A waveguide of width 3 with four bulges

x | 0 | 3 | 9 | 13 | 14 | 16 | 17 | 19 | 21 | 27 | 29 | 35 | 37
ceiling | 3 | 3 | 3 | 0 | 3 | 0 | 1 | −3 | −1 | −4 | −2 | −5 | −3
floor | 0 | 1 | 0 | −1 | −1 | −2 | −4 | −6 | −6 | −7 | −6 | −7 | −6

Two hard walls run straight between these heights, and level beyond them. Bound the eigenvalues λₙ of −∇² below the continuum.

Bounds are rounded outwards (lower ones down, upper ones up), and all levels with the potential V are rounded down. Gaps and percentages come from the printed numbers, and those over 300% keep two significant digits.

The continuum's edge is π²/9 = 1.096623. A cross-section of width w costs at least V = π²/w², so the lowest level of −f″ + Vf is a lower bound. Trial states f(x) times the local transverse ground state instead see W = V + (π²(a² + ab + b²)/3 + (a − b)²/4)/w², where a and b are the floor's and ceiling's slopes. So every level of −f″ + Wf is an upper bound (Born–Huang).

x | w | a, b | Ww²
0 to 3 | 3 to 2 | 1/3, 0 | 28π²/27 + 1/36 = 10.26
3 to 9 | 2 to 3 | −1/6, 0 | 109π²/108 + 1/144 = 9.968
9 to 13 | 3 to 1 | −1/4, −3/4 | 61π²/48 + 1/16 = 12.61
13 to 14 | 1 to 4 | 0, 3 | 4π² + 9/4 = 41.73
14 to 16 | 4 to 2 | −1/2, −3/2 | 25π²/12 + 1/4 = 20.81
16 to 17 | 2 to 5 | −2, 1 | 2π² + 9/4 = 21.99
17 to 19 | 5 to 3 | −1, −2 | 10π²/3 + 1/4 = 33.15
19 to 21 | 3 to 5 | 0, 1 | 4π²/3 + 1/4 = 13.41
21 to 27 | 5 to 3 | −1/6, −1/2 | 121π²/108 + 1/36 = 11.09
27 to 29 | 3 to 4 | 1/2, 1 | 19π²/12 + 1/16 = 15.69
29 to 35 | 4 to 2 | −1/6, −1/2 | 121π²/108 + 1/36 = 11.09
35 to 37 | 2 to 3 | 1/2, 1 | 19π²/12 + 1/16 = 15.69

At the energy edge − κ², the solution that decays on the left starts with f′/f = κ. By Sturm, a level lies lower exactly if f has a node or ends with f′/f < −κ. In unit steps, integrate with each step's least V at κ = 0.75, and with its largest W at κ = 0.52. The integration carries unrounded values.

to x | w there | least V | f′/f | largest W | f′/f
1 | 8/3 | 1.097 | 0.750 | 1.443 | 0.722
2 | 7/3 | 1.388 | 0.894 | 1.885 | 0.984
3 | 2 | 1.813 | 1.104 | 2.566 | 1.292
4 | 13/6 | 2.102 | 1.239 | 2.492 | 1.291
5 | 7/3 | 1.813 | 1.142 | 2.123 | 1.154
6 | 5/2 | 1.579 | 1.037 | 1.831 | 1.021
7 | 8/3 | 1.388 | 0.941 | 1.595 | 0.900
8 | 17/6 | 1.229 | 0.853 | 1.402 | 0.788
9 | 3 | 1.097 | 0.772 | 1.242 | 0.681
10 | 5/2 | 1.097 | 0.755 | 2.017 | 1.036
11 | 2 | 1.579 | 0.983 | 3.151 | 1.497
12 | 3/2 | 2.467 | 1.361 | 5.602 | 2.175
13 | 1 | 4.386 | 1.949 | 12.605 | 3.430
14 | 4 | 0.617 | 0.701 | 41.728 | 6.4
15 | 3 | 0.617 | 0.464 | 2.312 | 1.373
16 | 2 | 1.097 | 0.675 | 5.203 | 2.079
17 | 5 | 0.395 | 0.310 | 5.497 | 2.160
18 | 4 | 0.395 | 0.123 | 2.072 | 1.195
19 | 3 | 0.617 | 0.182 | 3.683 | 1.671
20 | 4 | 0.617 | 0.223 | 1.490 | 0.933
21 | 5 | 0.395 | 0.062 | 0.838 | 0.490
22 | 14/3 | 0.395 | −0.079 | 0.509 | 0.087
23 | 13/3 | 0.453 | −0.176 | 0.590 | −0.155
24 | 4 | 0.526 | −0.224 | 0.693 | −0.352
25 | 11/3 | 0.617 | −0.184 | 0.825 | −0.546
26 | 10/3 | 0.734 | 0.004 | 0.998 | −0.795
27 | 3 | 0.888 | 0.321 | 1.232 | −1.469
28 | 7/2 | 0.806 | 0.440 | 1.743 | node
29 | 4 | 0.617 | 0.365 | 1.281 | –
30 | 11/3 | 0.617 | 0.329 | 0.825 | –
31 | 10/3 | 0.734 | 0.395 | 0.998 | –
32 | 3 | 0.888 | 0.526 | 1.232 | –
33 | 8/3 | 1.097 | 0.693 | 1.559 | –
34 | 7/3 | 1.388 | 0.883 | 2.036 | –
35 | 2 | 1.813 | 1.102 | 2.771 | –
36 | 5/2 | 1.579 | 1.032 | 3.922 | –
37 | 3 | 1.097 | 0.805 | 2.510 | –

The first ends above −0.75 with no node, so no level is below 0.5341. The second has a node, so λ₁ ≤ 0.8263. These and finer steps give these levels, where with V only the first is a bound:

step | levels with V | with W
1 | 0.5463, 0.7300, 0.8324, 1.0186 | 0.8244
1/4 | 0.6098, 0.8442, 0.9203 | 0.7635
1/32 | 0.6274, 0.8741, 0.9567 | 0.7481

Cutting off a lead 1.5 widths down with a Robin wall of coefficient κ leaves a tail that costs at least its threshold minus κ². So λₙ is at least the smaller of that and the cut region's n-th level, which finite elements bound by Lehmann–Goerisch. The same functions, with tails that decay at the rate κ, give upper bounds. Binding is the edge minus the upper bound.

n | κ | lower | upper | binding/edge | gap/binding
1 | 0.6226 | 0.708831 | 0.708834 | 35.4% | 0.00077%
2 | 0.259 | 1.02947 | 1.02949 | 6.12% | 0.030%

Neumann cuts at x = 0 and 37 leave level 3 at or above 1.153, so exactly two levels lie below the edge. Of the binding energies of the first two, in steps of 1/32, V gives 121% and 330%, and W gives 90% and nothing. The stepped V also has one spurious level.